A sum of squares for three coupled anharmonic coordinates

(a) A particle in three dimensions has H = −∇² + V with V = 4x⁴ − x²z²/2 + y²z²/4 + z⁴/2 + y² (ħ²/2m = 1). E₀ is its lowest energy. Enclose E₀ between a sum of squares and a Gaussian.
(b) As in (a), with V = 4x⁴ − x²z²/2 + y²z²/4 + z⁴ + y².
(c) As in (a), with V = 4x⁴ − x²z²/2 + y²z²/4 + 4z⁴ + y².

Bounds are rounded outwards (lower ones down, upper ones up). Gaps and percentages come from the rounded numbers as printed.

(a) For any real vector field W, H = ΣAᵢ†Aᵢ + U with Aᵢ = ∂ᵢ + Wᵢ and U = V + div W − |W|². So E₀ ≥ min U.

W = (x, y, z) has div W = 3 and |W|² = x² + y² + z², so
  U = 4x⁴ − x²z²/2 + y²z²/4 + z⁴/2 − x² − z² + 3
    = 4(x² − z²/16 − 1/8)² + (31/64)(z² − 34/31)² + y²z²/4 + 73/31
and E₀ ≥ 73/31 > 2.35.

W = (5x/3, y, 2z/3) has div W = 10/3 and |W|² = 25x²/9 + y² + 4z²/9, so
  U = 4x⁴ − x²z²/2 + y²z²/4 + z⁴/2 − 25x²/9 − 4z²/9 + 10/3
    = 4(x² − z²/16 − 25/72)² + (31/64)(z² − 178/279)² + y²z²/4 + 6664/2511
and E₀ ≥ 6664/2511 > 2.65.

Upper bound. Let ψ² be Gaussian with variances (α, β, δ) and mean 0, so that its kinetic energy is 1/(4α) + 1/(4β) + 1/(4δ). Here ⟨V⟩ = 12α² − αδ/2 + βδ/4 + 3δ²/2 + β. With α = 1/4, β = 1/2 and δ = 1/2, E₀ ≤ (1 + 1/2 + 1/2) + (3/4 − 1/16 + 1/16 + 3/8 + 1/2) = 29/8 < 3.63.

So 2.65 ≤ E₀ ≤ 3.63, a gap of 28% of the zero-point energy. Numerically (uncertified) E₀ ≈ 3.526. On the same scale the lower bounds 2.35 and 2.65 miss it by 33% and 25%, and the upper by 2.9%.

(b) W = (x, y, z) has div W = 3 and |W|² = x² + y² + z², so
  U = 4x⁴ − x²z²/2 + y²z²/4 + z⁴ − x² − z² + 3
    = 4(x² − z²/16 − 1/8)² + (63/64)(z² − 34/63)² + y²z²/4 + 167/63
and E₀ ≥ 167/63 > 2.65.

W = (3x/2, y, z) has div W = 7/2 and |W|² = 9x²/4 + y² + z², so
  U = 4x⁴ − x²z²/2 + y²z²/4 + z⁴ − 9x²/4 − z² + 7/2
    = 4(x² − z²/16 − 9/32)² + (63/64)(z² − 73/126)² + y²z²/4 + 719/252
and E₀ ≥ 719/252 > 2.85.

Upper bound. Here ⟨V⟩ = 12α² − αδ/2 + βδ/4 + 3δ² + β. With α = 1/4, β = 1/2 and δ = 1/3, E₀ ≤ (1 + 1/2 + 3/4) + (3/4 − 1/24 + 1/24 + 1/3 + 1/2) = 23/6 < 3.84.

So 2.85 ≤ E₀ ≤ 3.84, a gap of 26% of the zero-point energy. Numerically (uncertified) E₀ ≈ 3.745. On the same scale the lower bounds 2.65 and 2.85 miss it by 29% and 24%, and the upper by 2.5%.

(c) W = (x, y, z) has div W = 3 and |W|² = x² + y² + z², so
  U = 4x⁴ − x²z²/2 + y²z²/4 + 4z⁴ − x² − z² + 3
    = 4(x² − z²/16 − 1/8)² + (255/64)(z² − 2/15)² + y²z²/4 + 43/15
and E₀ ≥ 43/15 > 2.86.

W = (3x/2, y, 3z/2) has div W = 4 and |W|² = 9x²/4 + y² + 9z²/4, so
  U = 4x⁴ − x²z²/2 + y²z²/4 + 4z⁴ − 9x²/4 − 9z²/4 + 4
    = 4(x² − z²/16 − 9/32)² + (255/64)(z² − 3/10)² + y²z²/4 + 133/40
and E₀ ≥ 133/40 > 3.32.

Upper bound. Here ⟨V⟩ = 12α² − αδ/2 + βδ/4 + 12δ² + β. With α = 1/5, β = 2/5 and δ = 1/5, E₀ ≤ (5/4 + 5/8 + 5/4) + (12/25 − 1/50 + 1/50 + 12/25 + 2/5) = 897/200 < 4.49.

So 3.32 ≤ E₀ ≤ 4.49, a gap of 27% of the zero-point energy. Numerically (uncertified) E₀ ≈ 4.368. On the same scale the lower bounds 2.86 and 3.32 miss it by 35% and 24%, and the upper by 2.8%.